Rydberg blockade on a 14-site patch of the kagome lattice, at detuning Δ = 0

14 atoms sit on a triangular grid of spacing 1 (dots are empty):
   1   2   .
 .   3   .
   4   5   6
 7   .   8
   9  10  11
 .  12   .
  13  14   .
A radius of 1.9 blockades 33 pairs. No such pair may be doubly excited. In units of half the Rabi frequency, H = −Σ σˣᵢ − Δk on the allowed configurations, where k counts excited atoms and Δ = 0. Bound the lowest energy E₀.

Bounds, including those on Hψ/ψ, ⟨k⟩ and the cliques' levels, are rounded outwards (lower ones down, upper ones up). Widths come from the printed bounds.

Keeping the blockade only inside the cliques {1,2,3}, {4,5}, {6,8,11}, {7,9,10}, {12,13,14} enlarges the space, which can only lower the energy. Each clique is then a superatom whose drive grows as √size, with lowest level −√3 > −1.733 and −√2 > −1.415, so E₀ ≥ −4×1.733 − 1.415 = −8.347.

Off-diagonal elements are ≤ 0, so E₀ ≥ min Hψ/ψ for any ψ > 0 (Barta). The N(k) configurations with k excitations leave at most F(k) atoms free to be excited. Take ψ = 0.6ᵏ. Then Hψ/ψ (last column) is lowest for an excited set that leaves the most free:
k | N | such a set | its free atoms | F | −k/0.6 − 0.6F ≥
0 | 1 | {} | {1…14} | 14 | −8.4
1 | 14 | {1} | {5…14} | 10 | −7.67
2 | 58 | {2,6} | {4,7,9,10,12,13,14} | 7 | −7.54
3 | 84 | {2,4,6} | {10,12,13,14} | 4 | −7.4
4 | 41 | {1,5,9,11} | {14} | 1 | −7.27
5 | 2 | {1,5,9,11,14} | {} | 0 | −8.34
So this ψ gives E₀ ≥ −8.40. From above, ψ = 0.5ᵏ weights the rows by N×0.25ᵏ ≈ 1, 3.50, 3.63, 1.31, 0.160, 0.00195. The unrounded weights give ⟨k⟩ ≥ 1.5977, so E₀ ≤ −(2/0.5)⟨k⟩ ≤ −6.39.

Now let ψ be any function of k. Barta gives E₀ ≥ −7.55 if every ratio r(k) = ψ(k+1)/ψ(k) has F(k)r(k) ≤ 7.55 − k/r(k−1). Rounding each down:
  r(0) = 7.55/14 → 0.539
  r(1) = (7.55 − 1/0.539)/10 → 0.569
  r(2) = (7.55 − 2/0.569)/7 → 0.576
  r(3) = (7.55 − 3/0.576)/4 → 0.585
  r(4) = (7.55 − 4/0.585)/1 → 0.712
and finally 7.55 − 5/0.712 ≈ 0.53 ≥ 0. This is a tridiagonal eigenproblem with squared off-diagonals (k+1)F(k) = 14, 20, 21, 16, 5. Rayleigh's upper bound replaces F(k) by its mean (k+1)N(k+1)/N(k), giving 14, 2²×58/14 ≈ 16.6, 3²×84/58 ≈ 13.0, 4²×41/84 ≈ 7.81, 5²×2/41 ≈ 1.22.

Or each excited atom brings its own factor:
atoms | neighbours | factor | true occupation ≈
1, 13 | 1: {2,3,4} | 0.62 | 0.18
2, 14 | 2: {1,3,5} | 0.62 | 0.20
6, 11 | 6: {3,5,8,11} | 0.62 | 0.16
7 | 7: {4,5,9,10} | 0.49 | 0.22
3, 12 | 3: {1,2,4,5,6} | 0.49 | 0.07
4, 9 | 4: {1,3,5,7,8,9} | 0.62 | 0.08
8 | 8: {4,5,6,9,10,11} | 0.49 | 0.09
5, 10 | 5: {2,3,4,6,7,8,10} | 0.62 | 0.05
Of the 200 configurations, none is worse than the first of these three:
  {3,7,8,12} excited, none free: −4/0.49 ≥ −8.164
  none excited, all free: −10×0.62 − 4×0.49 ≥ −8.160
  {2,4,6,10,13} excited, none free: −5/0.62 ≥ −8.065
So E₀ ≥ −8.164, against −8.40 with one factor.

Barta's and Rayleigh's bounds, each optimized separately, with parameters counted after symmetry and widths relative to the 6.5647 that driving provably gains:
  ψ(k), from the two tridiagonal eigenvalues (5 parameters): [−7.5426, −6.4242], 17%
  a factor per excited atom (8 parameters): [−8.1241, −6.5256], 24%
  × a function of k (12 parameters): [−7.2038, −6.5353], 10%
  × a factor per free atom (20 parameters): [−6.7140, −6.5620], 2.3%
  × pair factors at distance 2 in the blockade graph (37 parameters): [−6.6146, −6.5640], 0.77%
  eigenvector (all 200 configurations): [−6.5648, −6.5647]

Elsewhere ψ(k) gives [−2.92, −2.75] at Δ = −4, [−13.24, −11.43] at Δ = 2 and [−100.26, −100.06] at Δ = 20. For large Δ the ends approach −5Δ − 5/Δ and −5Δ − 1.22/Δ.